Thermal magnetization of the spin-½ Heisenberg antiferromagnet in a field on the honeycomb lattice at T = 6

The infinite honeycomb lattice has sites A and B in each cell (x,y). The bonds are A–B, A–B(−1,0), A–B(0,−1) and their translates, where a bare letter means cell 0. Each site has Pauli matrices σ = (X, Y, Z), and H is the sum of σᵢ·σⱼ over bonds and −4 Zᵢ over sites. Bound ⟨Z₁⟩, where spin 1 is on A, in any equilibrium state at temperature T = 6 that has all of H's symmetries.

Bounds are rounded outwards (lower ones down, upper ones up), unless marked "about". Gaps come from the printed numbers.

In equilibrium no local operator a can lower the free energy, which gives the energy–entropy balance ⟨a†[H,a]⟩/T ≥ ⟨a†a⟩ ln(⟨a†a⟩/⟨aa†⟩). The right side is convex, and so at least its tangent (1 + t)⟨a†a⟩ − c⟨aa†⟩ whenever c ≥ eᵗ.

Number the nearby sites 2 = B, 3 = B(−1,0), 4 = B(0,−1), 5 = A(1,0), 6 = A(0,1). Then [H, X₁] = −2iZ₁Y₂ + 2iY₁Z₂ − 2iZ₁Y₃ + 2iY₁Z₃ − 2iZ₁Y₄ + 2iY₁Z₄ − 8iY₁ and [H, Z₁] = −2iY₁X₂ + 2iX₁Y₂ − 2iY₁X₃ + 2iX₁Y₃ − 2iY₁X₄ + 2iX₁Y₄, and so on. Symmetry, with complex conjugation, reduces the averages needed below to m₁ = ⟨Z₁⟩, m₂ = ⟨Z₁Z₂⟩, m₃ = ⟨X₁X₂⟩, m₄ = ⟨Z₁Z₂Z₃⟩, m₅ = ⟨Z₂Z₃⟩, m₆ = ⟨X₂X₃⟩, m₇ = ⟨X₁X₂Z₃⟩ and m₈ = ⟨Z₁X₂X₃⟩. Each inequality is scaled to whole numbers.

For a lower bound:
a = X₂ + iY₂ + Z₁X₂ + iZ₁Y₂ has ⟨a†a⟩ = 4 − 4m₂, ⟨aa†⟩ = 4 + 8m₁ + 4m₂ and ⟨a†[H,a]⟩ = −24 + 16m₁ + 8m₂ − 48m₃ − 16m₄ + 16m₅, and with t = 0, c = 1 gives −3 + 8m₁ + 7m₂ − 6m₃ − 2m₄ + 2m₅ ≥ 0.
a = X₂ + iY₂ − X₁Z₂ − iY₁Z₂ has ⟨a†a⟩ = 4 − 4m₁ − 4m₃, ⟨aa†⟩ = 4 + 4m₁ + 4m₃ and ⟨a†[H,a]⟩ = −24 + 48m₁ − 24m₂ − 16m₃ + 16m₆, and with t = 1/4, c = 9/7 gives −81 + 381m₁ − 84m₂ + 157m₃ + 56m₆ ≥ 0.
a = X₂ − X₁Z₂ − iY₁ + iZ₁Y₂ has ⟨a†a⟩ = 4 − 4m₂, ⟨aa†⟩ = 4 + 4m₂ and ⟨a†[H,a]⟩ = 8 − 24m₂ + 16m₃ + 16m₅ − 32m₇, and with t = 1/4, c = 9/7 gives 31 + 129m₂ + 56m₃ + 56m₅ − 112m₇ ≥ 0.
a = X₁X₂ + iX₁Y₂ + iY₁X₂ − Y₁Y₂ has ⟨a†a⟩ = 4 − 8m₁ + 4m₂, ⟨aa†⟩ = 4 + 8m₁ + 4m₂ and ⟨a†[H,a]⟩ = −64 + 160m₁ − 96m₂ − 32m₃ + 32m₄ − 32m₅ + 32m₇, and with t = −1, c = 3/8 gives −55 + 178m₁ − 87m₂ − 32m₃ + 32m₄ − 32m₅ + 32m₇ ≥ 0.
The positive operator (1 − X₂X₃)(1 − Y₂Y₃) gives 1 − m₅ − 2m₆ ≥ 0.
Added with weights 67, 3, 1, 4, 65, these make −568 + 2391m₁ − 2m₂ − 3m₃ − 6m₄ − 3m₅ + 38m₆ + 16m₇ ≥ 0. As no m exceeds 1 in size, m₁ ≥ 500/2391, about 0.209.

For an upper bound:
a = X₂ − iY₂ − X₁ + iY₁ has ⟨a†a⟩ = 4 + 4m₁ − 4m₃, ⟨aa†⟩ = 4 − 4m₁ − 4m₃ and ⟨a†[H,a]⟩ = 32 − 32m₂ − 64m₃ + 16m₇ − 16m₈, and with t = 1, c = 11/4 gives 25 − 57m₁ − 16m₂ − 41m₃ + 8m₇ − 8m₈ ≥ 0.
a = X₂ − iY₂ + X₁ − iY₁ has ⟨a†a⟩ = 4 + 4m₁ + 4m₃, ⟨aa†⟩ = 4 − 4m₁ + 4m₃ and ⟨a†[H,a]⟩ = 32 + 16m₁ − 16m₂ + 16m₃ − 16m₇ + 16m₈, and with t = 3/2, c = 9/2 gives 10 − 19m₁ − 2m₂ + 8m₃ − 2m₇ + 2m₈ ≥ 0.
a = X₂ − iY₂ − Z₁X₂ + iZ₁Y₂ has ⟨a†a⟩ = 4 − 4m₂, ⟨aa†⟩ = 4 − 8m₁ + 4m₂ and ⟨a†[H,a]⟩ = 40 − 16m₁ − 56m₂ − 48m₃ + 16m₄ + 16m₅, and with t = 2, c = 15/2 gives 37 − 94m₁ + 49m₂ − 12m₃ + 4m₄ + 4m₅ ≥ 0.
Added with weights 5, 30, 3, these make 536 − 1137m₁ + 7m₂ − m₃ + 12m₄ + 12m₅ − 20m₇ + 20m₈ ≥ 0. As no m exceeds 1 in size, m₁ ≤ 608/1137, about 0.535.

Imposing this for every a on k connected sites, at 12 equally spaced t up to ±2.2, with stationarity and positive density matrices on k + 1 sites, is a semidefinite program. Gaps are relative to the last interval's midpoint, 0.381.
k | shapes of k sites | unknown averages | m₁ ≥ | m₁ ≤ | gap | time
1 | 1 | 3 | −0.089 | 0.547 | 167% | 0.05 s
2 | 1 | 8 | 0.267 | 0.470 | 53% | 0.09 s
3 | 1 | 45 | 0.309 | 0.452 | 38% | 1 s

At k = 3, the range is [−1.000, 1.000] without the balance inequalities, [0.305, 0.660] with only the negative t, [0.256, 0.452] with only the positive t, and [0.293, 0.463] with four t up to ±1.8. Leaving out stationarity changes neither end by as much as 0.001. At other temperatures, with the t spaced to suit, it is [0.139, 0.153] at T = 24, [0.229, 0.276] at T = 12, [0.310, 0.630] at T = 3 and [0.231, 0.742] at T = 3/2.